Diffusion coefficient of an exclusion process whose hops depend on four neighbours

Each site of an infinite chain is empty (0) or holds a particle (1). Strings of adjacent sites change at these rates:
001000 ⇌ 000100: 1 both ways
001001 ⇌ 000101: 1 both ways
001011 ⇌ 000111: 1 both ways
011010 ⇌ 010110: 1 both ways
101000 ⇌ 100100: 1 both ways
101001 ⇌ 100101: 1 both ways
101011 ⇌ 100111: 1 both ways
111000 ⇌ 110100: 1 both ways
111001 ⇌ 110101: 1 both ways
111011 ⇌ 110111: 1 both ways
In equilibrium the sites are independent, and 0, 1 have probabilities 3/4, 1/4. Particles are conserved, so there is no gap: if nothing else is conserved, hydrodynamics predicts that a wave of small wave number k relaxes at the rate Dk². Bound the Green–Kubo coefficient D.

Bounds are rounded outwards (lower ones down, upper ones up). Percentages come from the printed bounds, and the one after “at least” is rounded down.

The density is 1/4, and the particle number's variance per site is χ = 3/16. By the Varadhan–Spohn formula, Dχ is the infimum of ΣPc(d + δG)². The sum is over the forward moves, of probability P, rate c and particle displacement d, and δG is the change in any weighted count G of local patterns. G = 0 gives Dχ ≤ (243/4096) + (81/4096) + (27/4096) + (27/4096) + (81/4096) + (27/4096) + (9/4096) + (27/4096) + (9/4096) + (3/4096) = 267/2048, so D ≤ 89/128.

Upper bounds. Let N count a pattern, with * for any site. Scaling one count optimally removes b²/A, where b = ΣPc·d·δG and A = ΣPc·δG². For G = N(1*11) − N(11*1), the flux Pc, in units of 1/32768, splits by (d, δG) as (1, −1): 540, (1, 0): 3111, (1, 1): 486, (1, 2): 135. The distinct gains from a pattern of up to 5 sites that contains no 0, alone or less its mirror image:
G | b | A | D ≤
N(1*11) | 27/8192 | 171/8192 | 0.6926
N(1**11) | −81/32768 | 0.01826 | 0.6936
N(1*111) | −27/16384 | 99/16384 | 0.6930
N(1*11) − N(11*1) | 27/4096 | 783/16384 | 0.6905
N(1**11) − N(11**1) | −81/16384 | 0.03224 | 0.6913
N(1*111) − N(111*1) | −27/8192 | 405/32768 | 0.6907
Together, N(1*11) − N(11*1), N(1*111) − N(111*1) and N(1**11) − N(11**1) have A = [[783/16384,351/32768,−729/65536], [351/32768,405/32768,945/131072], [−729/65536,945/131072,8451/262144]] and b = (27/4096, −27/8192, −81/16384). The weights −A⁻¹b = (−68/249, 0.539, −0.0615) remove b·A⁻¹b, and give D ≤ 0.6779.

Lower bounds. Take other reversible rates a, of either sign, on the same moves, such that forward minus backward rates in a window equal h(window less its last site) − h(window less its first). Then ΣPa·δG = 0 for every G, and Cauchy–Schwarz gives Dχ ≥ (ΣPad)²/Σ(Pa²/c).
With each rule padded to 6 sites, take a = 2 for 001000→000100, 2 for 001001→000101, 1 for 001011→000111, −1 for 011010→010110, 2 for 101000→100100, 2 for 101001→100101, 1 for 101011→100111, 1 for 111000→110100, 1 for 111001→110101, 1 for 111011→110111. Then h = 2[**1**] − 2[**11*] + [**111] + 2[*1*1*] − [*1*11] − 2[*11**] + [*111*] − [11*1*] + [111**], where brackets test a pattern. So Dχ ≥ (57/256)²/(915/2048), and D ≥ 361/610.

Optimizing over all patterns, or all such rates, within a window:
sites | independent choices of a | D ≥ | D ≤ | seconds
2 | – | – | 0.6954 | <0.01
3 | – | – | 0.6954 | <0.01
4 | – | – | 0.6905 | <0.01
5 | – | – | 0.6779 | <0.01
6 | 1 | 0.5918 | 0.6728 | 0.02
7 | – | – | 0.6719 | 0.2
8 | 1 | 0.5918 | 0.6709 | 0.3
10 | 4 | 0.6542 | – | 1

So 0.6542 ≤ D ≤ 0.6709, a width of 2.5% of the upper bound. The uncorrelated estimate G = 0 is too high by at least 3.6%. With the same rates at other densities (a on 8 sites, G on 7):
density | bound from G = 0 | D ≥ | D ≤
1/28 | 0.9335 | 0.9302 | 0.9328
1/10 | 0.8362 | 0.8134 | 0.8312
1/2 | 0.6250 | 0.4090 | 0.5672
3/4 | 0.6954 | 0.5353 | 0.6326